Relaxation rate of a facilitated spin chain with additive rates

In equilibrium the sites of an infinite chain independently hold 0 or 1, with probabilities 1/4 and 3/4. Site i is redrawn at a rate equal to the number of the sets {i − 1, i + 2}, {i − 1, i + 3} and {i + 2, i + 3} that hold only 1's. Bound the generator's gap Δ.

All bounds are rounded outwards (lower ones down, upper ones up). The percentage width comes from the printed bounds.

Minus the generator is H = Σhᵢ, where hᵢ = g(1 − average over site i), and the rate g depends on the context, which is written with a dot for that site. A site with 111 on its right is always mobile, so that string can spread to free any site, and only constants are invariant.

On 2 free sites (in parentheses) between fixed ones, the nonzero blocks of H are
0(00,01)011 (and 6 more with this spectrum): [[3,−3], [−1,1]]/4, eigenvalues 0, 1
0(00,01,10,11)110 (and 2 more with this spectrum): [[3,0,−3,0], [0,3,0,−3], [−1,0,4,−3], [0,−1,−1,2]]/4, eigenvalues 0, 1/2, 1, 3/2
0(00,01,10,11)111 (and 1 more with this spectrum): [[6,−3,−3,0], [−1,4,0,−3], [−1,0,10,−9], [0,−1,−3,4]]/4, characteristic polynomial x(x − 1)(2x² − 10x + 11), eigenvalues 0, 1, (5 − √3)/2, (5 + √3)/2
0(10,11)011: [[9,−9], [−3,3]]/4, eigenvalues 0, 3
1(00,01,10,11)110: [[9,0,−9,0], [0,9,0,−9], [−3,0,6,−3], [0,−3,−1,4]]/4, characteristic polynomial x(x − 3)(4x² − 16x + 9), eigenvalues 0, (4 − √7)/2, 3, (4 + √7)/2
1(00,01,10,11)111: [[12,−3,−9,0], [−1,10,0,−9], [−3,0,12,−9], [0,−3,−3,6]]/4, characteristic polynomial x(x − 3)(2x² − 14x + 21), eigenvalues 0, (7 − √7)/2, 3, (7 + √7)/2

On 3 free sites, the slowest blocks of H are
0(000,001,010,011,100,101,110,111)110 (and 2 more with this spectrum): [[3,0,−3,0,0,0,0,0], [0,6,0,−3,0,−3,0,0], [−1,0,4,−3,0,0,0,0], [0,−1,−1,5,0,0,0,−3], [0,0,0,0,9,0,−9,0], [0,−1,0,0,0,10,0,−9], [0,0,0,0,−3,0,6,−3], [0,0,0,−1,0,−3,−1,5]]/4, eigenvalues 0, 0.357, 0.631, 1.06, 1.42, …
0(001,011,101,111)100 (and 3 more with this spectrum): [[3,0,−3,0], [0,3,0,−3], [−1,0,4,−3], [0,−1,−1,2]]/4, eigenvalues 0, 1/2, 1, 3/2
0(001,010,011,100,101,110,111)101 (and 1 more with this spectrum): [[3,0,0,0,−3,0,0], [0,3,−3,0,0,0,0], [0,−1,4,0,0,0,−3], [0,0,0,3,0,−3,0], [−1,0,0,0,4,0,−3], [0,0,0,−1,0,4,−3], [0,0,−1,0,−1,−1,3]]/4, characteristic polynomial x(4x − 3)(4x − 7)(16x² − 28x + 9)², eigenvalues 0, (7 − √13)/8 (×2), 3/4, (7 + √13)/8 (×2), 7/4

Upper bounds. A test function Σₓe^(ikx)uₓ gives Δ ≤ f/S, its Dirichlet form over its variance, per site. Below, [w] is 1 where the string w occurs and 0 elsewhere. For u = [000000] at k = 0, f sums probability × rate × |change|² over one direction of each move that contributes: 00000(1→0)011 27/262144 × 1/4 × 4; 00000(1→0)111 81/262144 × 1/4 × 1; 10000(1→0)011 81/262144 × 1/4 × 1. S is the Fourier sum of the covariances at all distances, and both come from unrounded values. The best few distinct bounds from each length of string, with k the best multiple of π/2 or π/3 for each u:
u | mean | covariance at distance 0, 1, … | k | S | f | Δ ≤
[0] | 1/4 | 3/16 | 0 | 3/16 | 81/256 | 27/16
[00] | 1/16 | 15/256, 3/256 | 0 | 21/256 | 243/2048 | 81/56
[01] | 3/16 | 39/256, −9/256 | π | 57/256 | 621/2048 | 207/152
[000] | 1/64 | 63/4096, 15/4096, 3/4096 | 0 | 99/4096 | 189/8192 | 21/22
[010] | 3/64 | 183/4096, −9/4096, 27/4096 | π | 255/4096 | 891/8192 | 297/170
[0000] | 1/256 | 255/65536, 63/65536, 15/65536, 3/65536 | 0 | 417/65536 | 135/32768 | 90/139
[00000] | 1/1024 | 0.000976, 0.000243, 0.0000601, 0.0000143, … | 0 | 1695/1048576 | 135/131072 | 72/113
[000000] | 1/4096 | 0.000244, 0.0000610, 0.0000152, 3.76×10⁻⁶, … | 0 | 6813/16777216 | 135/524288 | 480/757
Optimizing u on 2, 3, 7, 9 sites (2, 4, 64, 256 parameters, 0.3 s) gives Δ ≤ 1.36, 0.885, 0.404, 0.363 at k = 0.

Lower bounds. Let εₘ be the least nonzero level of m consecutive terms with the worst fixed boundary. Terms more than 3 apart commute, so their products are ≥ 0, and ‖h‖ ≤ 3. Squaring the block and adding its translates, as Knabe did, then gives Δ ≥ (mεₘ − 3² × 3)/(m − 3), which no length below makes positive. More flexibly, a semidefinite program makes Σᵢⱼhᵢhⱼ/(m − |i − j|) − γΣhᵢ/m + Y⊗1 − 1⊗Y ≥ 0 on the block, where Y acts on the excited states of m − 1 terms, within each class of strings that they connect. Over all translates Y cancels and only distant products are missing, so H² ≥ γH and Δ ≥ γ.
m | largest matrix | εₘ ≥ | that boundary | unknowns in Y | γ | seconds
4 | 16 | 0.2520 | 1…011 | 255 | fails (≈ −0.042) | 0.08
5 | 32 | 0.2298 | 0…011 | 1239 | 0.203 | 0.9
6 | 64 | 0.2381 | 0…100 | 5212 | 0.240 | 20
7 | 128 | 0.2381 | 0…000 | – | not run | 0.1
8 | 256 | 0.2381 | 0…000 | – | not run | 0.3

What mattered at m = 5. Each version of that inequality is limited by a worst block state (uncertified), whose products at distance 0, 1, … add up to about the best γ, in units of its energy. With Y = 0 it has 64, 1, 12, 21, 2% of its energy on successive terms, whereas Y forces equal shares.
version | % of its energy in the leading contexts | products by distance | γ
Y = 0 | 0·111: 54, 1·111: 22, 0·011: 17, 1·011: 6, the rest: 1 | 1.561, 0.026, −0.681, −1.569, 0.004 | none
no products beyond distance 3 | 0·011: 35, 1·001: 22, 1·110: 21, 1·010: 14, the rest: 8 | 1.0435, −0.2985, −0.1247, −0.5250 | 0.0952
full | 0·011: 38, 1·110: 18, 0·111: 17, 1·111: 13, the rest: 14 | 1.316, −0.056, −0.542, −0.539, 0.025 | 0.203

So 0.240 ≤ Δ ≤ 0.363, a width of 34% of the upper bound.